Charge transfer with four strictly correlated electrons on 7 sites of a triangular lattice

A finite lattice model has four electrons, at most one per site. Along two unit vectors at 60°, the sites are A (1,0), B (2,0), C (0,1), D (6,0), E (5,1), F (6,1), G (5,2):

   A B       D
  C         E F
             G

The Coulomb pair energy 36/r is rounded to w = 36, 21, 10, 9, 8, 8, 7, 7, 6, 6 at squared distances r² = 1, 3, 13, 16, 19, 21, 25, 28, 31, 36. For 0 ≤ x ≤ 0.7 the mean occupations are ρ = A 1 − x, B 0.9 − x, C 1 − x, D 0.2 + x, E 0.3 + x, F 0.2 + x, G 0.4. A plan is a mixture of configurations (lists of occupied sites) with these means, and V(x) is the least mean repulsion of any plan.

The pair energies are
   B  C D  E  F  G
A 36 36 7  8  6  7
B    21 9 10  8  8
C       6  7  6  6
D         36 36 21
E            36 36
F               36

Lower bounds. For a potential u on the sites, let c be the least of repulsion minus summed u over the 35 configurations. Averaging over a plan gives V(x) ≥ c + Σ u_i ρ_i(x), a line of slope u_D + u_E + u_F − u_A − u_B − u_C. Each u below is optimal at the stated x, and a configuration that attains c is in brackets.
1. At x = 0, u = (45, 33, 28, 2, 5, 0, 1) has c = 115 − 108 = 7 (ABCD) and Σuρ = 105 − 99x, so V ≥ 112 − 99x.
2. At x = 0.7, u = (2, 8, 0, 75, 91, 89, 74) has c = 129 − 257 = −128 (ADEF) and Σuρ = 98.9 + 245x, so V ≥ −29.1 + 245x.
3. Lines 1 and 2 cross at x ≈ 0.41, where u = (16, 5, 0, 30, 33, 31, 17) has c = 104 − 85 = 19 (ABEF) and Σuρ = 49.4 + 73x, so V ≥ 68.4 + 73x.
4. Lines 1 and 3 cross at x ≈ 0.25, where u = (43, 31, 26, 13, 17, 12, 0) has c = 118 − 117 = 1 (ABCE) and Σuρ = 107 − 58x, so V ≥ 108 − 58x.
5. Lines 2 and 3 cross at x ≈ 0.57, where u = (2, 7, 0, 46, 62, 61, 46) has c = 129 − 171 = −42 (ADEF) and Σuρ = 66.7 + 160x, so V ≥ 24.7 + 160x.
6. Lines 1 and 4 cross at x ≈ 0.10, where u = (43, 31, 26, 0, 17, 12, 13) has c = 118 − 117 = 1 (ABCE) and Σuρ = 109.6 − 71x, so V ≥ 110.6 − 71x.
7. Lines 3 and 4 cross at x ≈ 0.30, where u = (17, 5, 0, 30, 32, 29, 15) has c = 102 − 81 = 21 (ABDF) and Σuρ = 48.9 + 69x, so V ≥ 69.9 + 69x.
8. Lines 3 and 5 cross at x ≈ 0.50, where u = (3, 8, 0, 46, 49, 47, 33) has c = 129 − 145 = −16 (ADEF) and Σuρ = 56.7 + 131x, so V ≥ 40.7 + 131x.
9. Lines 2 and 5 cross at x ≈ 0.63, where u = (2, 8, 0, 47, 63, 61, 46) has c = 129 − 173 = −44 (ADEF) and Σuρ = 68.1 + 161x, so V ≥ 24.1 + 161x.
10. Lines 3 and 7 cross at x ≈ 0.38, where u = (16, 5, 0, 30, 33, 29, 15) has c = 104 − 83 = 21 (ABEF) and Σuρ = 48.2 + 71x, so V ≥ 69.2 + 71x.
11. Lines 3 and 8 cross at x ≈ 0.48, where u = (11, 0, 8, 38, 41, 39, 25) has c = 99 − 99 = 0 (ACEF) and Σuρ = 56.7 + 99x, so V ≥ 56.7 + 99x.
12. Lines 5 and 8 cross at x ≈ 0.55, where u = (3, 8, 0, 46, 62, 60, 46) has c = 129 − 171 = −42 (ADEF) and Σuρ = 68.4 + 157x, so V ≥ 26.4 + 157x.

Upper bounds. At both ends, and wherever the highest line changes, a plan attains it:
x = 0: 0.3 ABCE + 0.3 ABCG + 0.2 ABCF + 0.1 ABCD + 0.1 ACDG costs 0.3·118 + 0.3·114 + 0.2·113 + 0.1·115 + 0.1·83 = 112.
Lines 1 and 6, x = 1.4/28 = 0.05: 0.35 ABCE + 0.25 ABCF + 0.15 ABCG + 0.15 ACDG + 0.05 ABDG + 0.05 BCDG costs 0.35·118 + 0.25·113 + 0.15·114 + 0.15·83 + 0.05·88 + 0.05·71 = 107.05.
Lines 6 and 4, x = 2.6/13 = 0.2: 0.3 ACEF + 0.2 ABCE + 0.2 ABDG + 0.2 BCDG + 0.1 ABCF costs 0.3·99 + 0.2·118 + 0.2·88 + 0.2·71 + 0.1·113 = 96.4.
Lines 4 and 7, x = 38.1/127 = 0.3: 0.3 ACEF + 0.3 BCDG + 0.2 ABEF + 0.1 ABDG + 0.1 ACDE costs 0.3·99 + 0.3·71 + 0.2·104 + 0.1·88 + 0.1·100 = 90.6.
Lines 7 and 10, x = 0.7/2 = 0.35: 0.35 BCDG + 0.25 ACEF + 0.2 ABEF + 0.1 ADEF + 0.05 ACDE + 0.05 ADEG costs 0.35·71 + 0.25·99 + 0.2·104 + 0.1·129 + 0.05·100 + 0.05·115 = 94.05.
Lines 10 and 3, x = 0.8/2 = 0.4: 0.3 BCDG + 0.2 ACEF + 0.2 ADEF + 0.1 ABEF + 0.1 ADEG + 0.1 BCEF costs 0.3·71 + 0.2·99 + 0.2·129 + 0.1·104 + 0.1·115 + 0.1·88 = 97.6.
Lines 3 and 11, x = 11.7/26 = 0.45: 0.25 ADEF + 0.25 BCEF + 0.2 BCDG + 0.15 ADEG + 0.1 ACEF + 0.05 ADFG costs 0.25·129 + 0.25·88 + 0.2·71 + 0.15·115 + 0.1·99 + 0.05·113 = 101.25.
Lines 11 and 8, x = 16/32 = 0.5: 0.3 ADEF + 0.3 BCEF + 0.1 ADEG + 0.1 ADFG + 0.1 BCDG + 0.1 CDEG costs 0.3·129 + 0.3·88 + 0.1·115 + 0.1·113 + 0.1·71 + 0.1·112 = 106.2.
Lines 8 and 12, x = 14.3/26 = 0.55: 0.35 ADEF + 0.25 BCEF + 0.2 CDEG + 0.1 BDFG + 0.05 ADEG + 0.05 ADFG costs 0.35·129 + 0.25·88 + 0.2·112 + 0.1·118 + 0.05·115 + 0.05·113 = 112.75.
Lines 12 and 5, x = 1.7/3 = 17/30: 0.4 ADEF + 7/30 CDEG + 0.2 BCEF + 2/15 BDFG + 1/30 AEFG costs 0.4·129 + (7/30)·112 + 0.2·88 + (2/15)·118 + (1/30)·129 = 3461/30.
Lines 5 and 9, x = 0.6: 0.4 ADEF + 0.2 CDEG + 0.1 BCEF + 0.1 BDFG + 0.1 BEFG + 0.1 CDEF costs 0.4·129 + 0.2·112 + 0.1·88 + 0.1·118 + 0.1·134 + 0.1·127 = 120.7.
Lines 9 and 2, x = 53.2/84 = 19/30: 11/30 ADEF + 7/30 CDEF + 1/6 BEFG + 2/15 CDEG + 1/15 BDFG + 1/30 BDEG costs (11/30)·129 + (7/30)·127 + (1/6)·134 + (2/15)·112 + (1/15)·118 + (1/30)·120 = 1891/15.
x = 0.7: 0.3 ADEF + 0.3 CDEF + 0.2 DEFG + 0.1 BDEG + 0.1 BEFG costs 0.3·129 + 0.3·127 + 0.2·201 + 0.1·120 + 0.1·134 = 142.4.
Mixing neighbouring plans attains it in between, so V is exact throughout. Its greatest sag below its end-to-end chord is 34.43, and relative to that the largest gap was 78% with 2 lines, 19% with 3, 16% with 4, 4.2% with 5 to 7, 2.1% with 8 to 10 and 0.13% with 11.

At a kink two potentials are optimal, so their difference stops a combination of counts n from fluctuating:
x | slope | in every optimal plan
0.05 | −99 → −71 | n(EFG) = 1
0.2 | −71 → −58 | n(D) − n(G) = 0
0.3 | −58 → 69 | 43n(DF) + 41n(EG) = 84
0.35 | 69 → 71 | n(E) − n(A) = 0
0.4 | 71 → 73 | n(FG) = 1
0.45 | 73 → 99 | n(AB) = 1
0.5 | 99 → 131 | n(AC) = 1
0.55 | 131 → 157 | n(EFG) = 2
17/30 | 157 → 160 | n(F) − n(AB) = 0
0.6 | 160 → 161 | n(BDE) = 2
19/30 | 161 → 245 | n(ABC) = 1
For any bias b between −58 and 69, V(x) − bx is least at x = 0.3.